The vertical singlet–triplet gap of tetrathiafulvalene, by partitioning

Tetrathiafulvalene, C₆H₄S₄, has the SMILES C1=CSC(=C2SC=CS2)S1, whose order numbers its heavy atoms. It is held planar, with these (y, z) in Å and their images under y → −y and z → −z: C1 (0.67, −3.15), S3 (−1.46, −1.62), C4 (0, −0.67). Hydrogens lie on the outer bisectors, with C–H = 1.09 Å. Ĥ is the Coulomb Hamiltonian of 14 π electrons (90 more are frozen) in 10 orbitals: π₁² π₂² π₃² π₄² π₅² π₆² π₇² of Hartree–Fock (RHF) in 6-31G, and the 3 virtual π combinations closest to the STO-3G space. Its rounded integrals define a finite-basis problem, not the continuum one. Energies are in mEh, with totals counted from E(RHF) = −1819.230 Eh. The Fock levels are π₁ −581 (21% each on C4 and C5), π₂ −528, π₃ −438 (17% each on C4 and C5), π₄ −418, π₅ −401, π₆ −338, π₇ −245, π₈ 240 (42% each on C4 and C5), π₉ 243 and π₁₀ 244. Percentages are uncertified weights of orbitals on atoms and, below, of vectors in excitations i → a of the RHF determinant (only the largest are listed). The active orbitals are then relaxed to minimize the mean energy of the two states below (CASSCF), and keep their names.

Bound G = E(triplet) − E(singlet) between the lowest states of each spin in these orbitals (labels in D₂h), from growing sets of perturbatively selected configurations. Bounds are rounded outwards. Widths are taken from the printed bounds; other table entries, intermediate steps and diagnostics use unrounded values.

As an exception, the bounds on G come from the printed bounds on the two energies. The Ritz bound U is rounded up.

Each set starts from the heaviest configuration in its spin's lowest state, as found by an untimed diagonalization. The kept configurations give a Ritz bound U, with residual r. Replacing Ĥ's block among the others by anything smaller gives a lower bound, as a small Schur complement. Two choices are a flat floor q, and a scaled diagonal U + κ(D − U), with D each configuration's mean energy. The best q and κ are found from that whole block, and proved by Cholesky factorizations. For small r, the scaled bound is usually about U − e₂/κ, where e₂ = Σr²/(D − U) is the second-order correction.

The singlet (1280 ¹Ag states) starts from RHF's occupations. Its largest second-order terms are 7.58 (π₃ π₆ → π₉ π₁₀), 5.19 (π₇² → π₈²) and 4.63 (π₂ π₃ → π₉ π₁₀). With a residual norm of 240.87 and q = 243, the flat bound is 122.62 − √(120.38² + 240.87²) ≈ −146.7.
kept | ms | U | ‖r‖ | q | flat bound | e₂ | κ | scaled bound | state that limits κ
1 | 750 | 2.3 | 241 | 243 | −146.7 | 65.0 | 0.27 | −145.5 | 9.1% π₆ π₇ → π₉ π₁₀
7 | 960 | −18.5 | 235 | 249 | −191.0 | 58.1 | 0.35 | −171.3 | 6.6% π₃ π₇ → π₉²
24 | 660 | −67.2 | 142 | 259 | −128.5 | 16.6 | 0.40 | −109.2 | 10% π₃² π₇ → π₈ π₉ π₁₀
87 | 610 | −83.6 | 75.7 | 403 | −98.2 | 3.44 | 0.41 | −93.5 | 11% π₃² π₇ → π₈ π₉ π₁₀
241 | 840 | −87.13 | 30.8 | 615 | −88.66 | 0.522 | 0.57 | −88.13 | 5.6% π₂ π₅ π₆ → π₉² π₁₀
576 | 1600 | −87.659 | 9.42 | 710 | −87.780 | 0.0451 | 0.69 | −87.729 | 11% π₄ π₅ π₆ π₇ → π₈² π₁₀²
With 241 kept, the scaled bound is 0.42 under the uncertified −87.707, and the flat one 0.95. Plain U − e₂ is no bound: with 1 kept it gives −62.7, above that −87.707.

The triplet (1750 ³B₁u states) starts from π₇ → π₈. Its largest second-order terms are 29.6 (π₃ → π₈), 9.74 (π₁ → π₈) and 9.08 (π₃ π₆ π₇ → π₈ π₉ π₁₀). With a residual norm of 227.92 and q = 227, the flat bound is 191.77 − √(35.23² + 227.92²) ≈ −38.9.
kept | ms | U | ‖r‖ | q | flat bound | e₂ | κ | scaled bound | state that limits κ
1 | 7700 | 156.6 | 228 | 227 | −38.9 | 93.4 | 0.14 | −28.1 | 12% π₆² → π₉ π₁₀
12 | 3700 | 103.4 | 208 | 247 | −83.1 | 48.1 | 0.21 | −62.9 | 12% π₃ π₇ → π₉ π₁₀
28 | 2100 | 80.0 | 166 | 247 | −40.3 | 28.7 | 0.24 | −16.1 | 11% π₃ π₇ → π₉ π₁₀
108 | 1800 | 57.5 | 112 | 250 | −61.3 | 10.2 | 0.26 | −3.6 | 11% π₃ π₇ → π₉ π₁₀
317 | 1600 | 46.9 | 37.8 | 443 | 42.5 | 0.928 | 0.50 | 44.8 | 12% π₂ π₆ → π₉ π₁₀
788 | 3900 | 45.95 | 11.8 | 494 | 45.57 | 0.0789 | 0.65 | 45.81 | 26% π₆² → π₉ π₁₀
With 317 kept, the scaled bound is 1.1 under the uncertified 45.857, and the flat one 3.4. Plain U − e₂ is no bound: with 1 kept it gives 63.2, above that 45.857. Ignoring the signs outside the kept 317, as Gershgorin's discs do, would cut κ from 0.50 to −0.57.

Factorizations show that no other symmetry of either spin in this space falls below its bound. Row by row, with the better lower bound, G lies in [−30.4, 302.1], [−44.4, 274.7], [51.1, 189.2], [80.0, 151.0], [131.93, 135.03] and [133.469, 133.679]. The last is [3.6318, 3.6376] eV, with a width of 0.16% of the uncertified |G| = 133.6 mEh. In this space the singlet is lower, as row 3 is the first to show.